Ground state of 30 particles with the Yukawa repulsion exp(−3r)/r in a 2D harmonic trap

30 identical classical particles move in 2 dimensions, each with the energy U = ρ²/2 at distance ρ from the centre. Each of the 435 pairs adds v = exp(−3r)/r, with r the straight-line distance. Enclose the lowest energy E₀ over all configurations.

Bounds are rounded outwards (lower ones down, upper ones up). Gaps come from the printed bounds.

The tangent in r² at r = 1.37 gives v ≥ 0.042576 − 0.016304r² (rounded outwards). As Σ_pairs r² ≤ 30 Σρ², each particle is left with U − 0.48912ρ² ≥ 0, and E₀ ≥ 18.5. A regular 30-gon at ρ = 1.69 has the distances 0.353, 0.703, 1.044, 1.375, 1.69, 1.987, 2.262, 2.512, 2.734, 2.927, 3.088, 3.215, 3.306, 3.361, 3.38. Unrounded, they give v = 0.981, 0.173, 0.0417, 0.0118, 0.00372, 0.00130, 0.000500, 0.000213, 0.000100, 5.25×10⁻⁵, 3.07×10⁻⁵, 2.02×10⁻⁵, 1.49×10⁻⁵, 1.24×10⁻⁵, 1.17×10⁻⁵, with U = 1.4281, so E₀ ≤ 79.3.

The best of 600 numerical descents (one mirror line), with its particles grouped by ρ, and with distances and energies from the unrounded positions:
particles | ρ | azimuths φ (°) | nearest r | ΣU | Σv within
1 | 0.006 | 193 | 0.571 | 2×10⁻⁵ | 0
5 | 0.57 to 0.58 | 50 122 193 263 336 | 0.57 to 0.58 | 0.818 | 1.165
10 | 1 to 1.19 | 13 50 86 123 158 193 227 263 299 336 | 0.58 to 0.64 | 5.950 | 2.082
14 | 1.64 to 1.8 | 0 25 50 75 101 127 152 178 208 233 258 285 310 335 | 0.64 to 0.73 | 20.398 | 1.987
Pairs between rows add 1.571 (1 with 2), 0.366 (1 with 3), 0.050 (1 with 4), 4.192 (2 with 3), 0.539 (2 with 4), 4.536 (3 with 4). The total, verified and rounded up, gives E₀ ≤ 43.66.

Let K(x, x′) = Σ_m K_m(ρ, ρ′) cos m(φ − φ′). If each K_m is a positive semidefinite form in a few functions of ρ, then Σ_ij K, with i = j included, is a sum of squares. Subtracting it and sharing the one-body terms among the pairs gives E₀ ≥ 435 min [v − 2K(x, x′) + W(x) + W(x′)] with W = [U − K(x, x)]/29. With functions adapted to the trial configuration above, a semidefinite program picks K at sampled positions, and the minimum is then bounded rigorously on small cells, and far out by the growth of U. Its dual, the relaxed optimum, is a pair distribution that no configuration need have. The table gives its (uncertified) particle count and mean ρ in zones cut midway between the rows above. Gaps are relative to 30a|v′(a)| = 19.9, with a = 0.643 the median nearest distance.
functions for m = 0, 1, … | relaxed optimum | lower bound | gap | seconds
4 2 2 1 1 1 | 3.11 at 0.19, 3.41 at 0.52, 19.09 at 1.12, 4.39 at 1.74 | 30.8 | 65% | 3.4
5 3 3 2 2 2 1 1 | 0.26 at 0.06, 8.26 at 0.58, 6.36 at 1.09, 15.12 at 1.53 | 37.56 | 31% | 3.9
7 5 4 4 4 3 3 2 2 1 1 1 | 0.58 at 0.22, 4.58 at 0.51, 11.72 at 1.07, 13.12 at 1.67 | 42.26 | 7.0% | 5.1
9 7 7 6 6 5 5 4 4 3 3 3 2 2 2 1 1 1 | 0.95 at 0.07, 5.52 at 0.59, 10 at 1.11, 13.53 at 1.71 | 43.39 | 1.4% | 12
11 9 9 8 8 8 7 7 6 6 5 5 4 4 4 3 3 3 2 2 2 1 1 1 | 0.87 at 0.08, 5.12 at 0.57, 10.47 at 1.1, 13.54 at 1.71 | 43.48 | 0.90% | 23

A harmonic costs nothing on a thin ring where its own sum vanishes. On the trial's largest row, the unrounded angles give Σ_ij cos m(φ − φ′) = 0.07, 0.02, 0.04, 0.13, 0.06, 0.03, 0.02, 0.07, 0.28, 0.71, 0.27, 0.67, 7.79, 165.03 for m = 1 to 14. Of the best kernel's gap of 0.18 (with shares from unrounded values), 16% is the trial's Σ_ij K, led by m = 0 (5%). Passing from sampled positions to whole cells loses 48%, and the rest is pairs above the minimum.

The number n of particles with ρ < 1.4375 is 16 in the trial and 16.46 in the best kernel's relaxed optimum. Once n is fixed, pairs with two, one or no particles there can have separate minima. For n = 16 a new kernel gives 120 × 0.09963 + 224 × 0.10006 + 91 × 0.10039 ≥ 43.50. One more kernel is made for n = 0 to 15 together and one for n = 17 to 30 together (72 s in all), and each n takes the best bound from any kernel, the earlier ones included:
n | E, at least
0 to 11 | 43.69
12 | 43.65
13 | 43.60
14 | 43.56
15 | 43.52
16 to 17 | 43.50
18 to 20 | 43.51
21 to 23 | 43.52
24 to 26 | 43.53
27 to 29 | 43.54
30 | 43.55
Bounds above 43.66 rule out all but n = 12 to 30 for a ground state. In all, 43.50 ≤ E₀ ≤ 43.66, a gap of 0.80% against the tangent's 126%.